Infinite repulsion and resonating singlets on a graph of five sites and eight bonds

N electrons, at most one to a site, have the one-particle Hamiltonian T for each spin. Enclose the lowest eigenvalue E₀ for
  (a) T = (−c₁†c₂ − c₁†c₃ − c₁†c₄ − 2c₂†c₃ − c₂†c₄ − c₂†c₅ − c₃†c₄ − c₃†c₅ + h.c.) − 2c₂†c₂ − 2c₃†c₃; N = 4
  (b) T = (−2c₁†c₂ − 2c₁†c₃ − c₁†c₄ − 6c₂†c₃ − 2c₂†c₄ − 2c₂†c₅ − 2c₃†c₄ − c₃†c₅ + h.c.) − 14c₂†c₂ − 7c₃†c₃; N = 4
  (c) T = (−c₁†c₂ − c₁†c₃ − 2c₁†c₄ − 3c₂†c₃ − 2c₂†c₄ − 2c₂†c₅ − 2c₃†c₄ − c₃†c₅ + h.c.) − 9c₂†c₂ − 2c₃†c₃ − 6c₄†c₄; N = 4
  (d) T = (−c₁†c₂ − c₁†c₃ − c₁†c₄ − 2c₂†c₃ − c₂†c₄ − c₂†c₅ − c₃†c₄ − c₃†c₅ + h.c.) + c₁†c₁ − 2c₂†c₂ − 3c₃†c₃ + c₄†c₄; N = 4

Bounds are rounded outwards (lower ones down, upper ones up). Percentages come from the rounded numbers as printed.

(a) Let P remove double occupancy, so that the Hamiltonian is H = PTP, summed over spins. For b = Σ vᵢcᵢ, the positive operator bPb†, summed over spins, acts as 2Σ vᵢ²(1 − nᵢ) minus the cross terms of b†b (Brandt and Giesekus). With b = c₁ + c₂ + c₃ + c₄, c₂ + c₃ + c₅, the vᵢ² add to (1, 2, 2, 1, 1), and
  H = Σ bPb† − 14 + 2n₁ + 2n₂ + 2n₃ + 2n₄ + 2n₅.
Filling the four sites with the smallest coefficients gives E₀ ≥ −14 + 8 = −6.

Apply every b† of both spins to the vacuum, and then P. Each Pb† annihilates the result, since Pb†P = Pb† and b†² = 0. Up to a common factor, each b†↑b†↓ places one singlet (i,j) = (c†ᵢ↑c†ⱼ↓ + c†ⱼ↑c†ᵢ↓)/√2 with amplitude vᵢvⱼ. Two coverings of the same sites form loops together, and overlap by (−½)^(N/2 − loops). Each row collects the coverings with the same empty sites:
empty sites | state | squared norm
1 | (2,4)(3,5) + (2,5)(3,4) | 1 + 1 − 1 = 1
2 | (1,4)(3,5) | 1
3 | (1,4)(2,5) | 1
4 | (1,2)(3,5) + (1,3)(2,5) | 1 + 1 − 1 = 1
5 | (1,4)(2,3) | 1
This state is not zero, the squares vanish on it, and it leaves only the costliest sites empty. The bounds meet, so E₀ = −6.

(b) With b = c₁ + 2c₂ + 2c₃ + c₄, 2c₂ + c₃ + c₅, the vᵢ² add to (1, 8, 5, 1, 1), and
  H = Σ bPb† − 32 + 2n₁ + 2n₂ + 3n₃ + 2n₄ + 2n₅.
Filling the four sites with the smallest coefficients gives E₀ ≥ −32 + 8 = −24.

The projected product has the parts
empty sites | state | squared norm
1 | 2(2,4)(3,5) + 4(2,5)(3,4) | 4 + 16 − 8 = 12
2 | (1,4)(3,5) | 1
3 | 2(1,4)(2,5) | 4
4 | 2(1,2)(3,5) + 4(1,3)(2,5) | 4 + 16 − 8 = 12
5 | 2(1,4)(2,3) | 4
The squares vanish on this state. Its energy is the rest of H with every nᵢ = 1, less the empty sites' coefficients averaged by these norms: ⟨H⟩ = −21 − (29·2 + 4·3)/33 = −763/33 ≤ −23.1212.

Hence −24 ≤ E₀ ≤ −23.1212, a gap of 41% of the trial energy's depth below the best single configuration (at −21). Numerically (uncertified) E₀ ≈ −23.1345, so the lower bound has 98% of the slack.

(c) With b = c₁ + c₂ + c₃ + 2c₄, 2c₂ + c₃ + c₅, the vᵢ² add to (1, 5, 2, 4, 1), and
  H = Σ bPb† − 26 + 2n₁ + n₂ + 2n₃ + 2n₄ + 2n₅.
Filling the four sites with the smallest coefficients gives E₀ ≥ −26 + 7 = −19.

The projected product has the parts
empty sites | state | squared norm
1 | 2(2,4)(3,5) + 4(2,5)(3,4) | 4 + 16 − 8 = 12
2 | 2(1,4)(3,5) | 4
3 | 4(1,4)(2,5) | 16
4 | (1,2)(3,5) + 2(1,3)(2,5) | 1 + 4 − 2 = 3
5 | 4(1,4)(2,3) | 16
So ⟨H⟩ = −17 − (47·2 + 4)/51 = −965/51 ≤ −18.9215.

Hence −19 ≤ E₀ ≤ −18.9215, a gap of 4.1% of the trial energy's depth below the best single configuration (at −17). Numerically E₀ ≈ −18.9306, so the lower bound has 88% of the slack.

(d) With b = c₁ + c₂ + c₃ + c₄, c₂ + c₃ + c₅, the vᵢ² add to (1, 2, 2, 1, 1), and
  H = Σ bPb† − 14 + 3n₁ + 2n₂ + n₃ + 3n₄ + 2n₅.
Filling the four sites with the smallest coefficients gives E₀ ≥ −14 + 8 = −6.

The projected product has the parts
empty sites | state | squared norm
1 | (2,4)(3,5) + (2,5)(3,4) | 1 + 1 − 1 = 1
2 | (1,4)(3,5) | 1
3 | (1,4)(2,5) | 1
4 | (1,2)(3,5) + (1,3)(2,5) | 1 + 1 − 1 = 1
5 | (1,4)(2,3) | 1
So ⟨H⟩ = −3 − (2·3 + 2·2 + 1)/5 = −26/5 = −5.2.

Hence −6 ≤ E₀ ≤ −5.2, a gap of 67% of the trial energy's depth below the best single configuration (at −4). Numerically E₀ ≈ −5.5061, so the lower bound has 62% of the slack.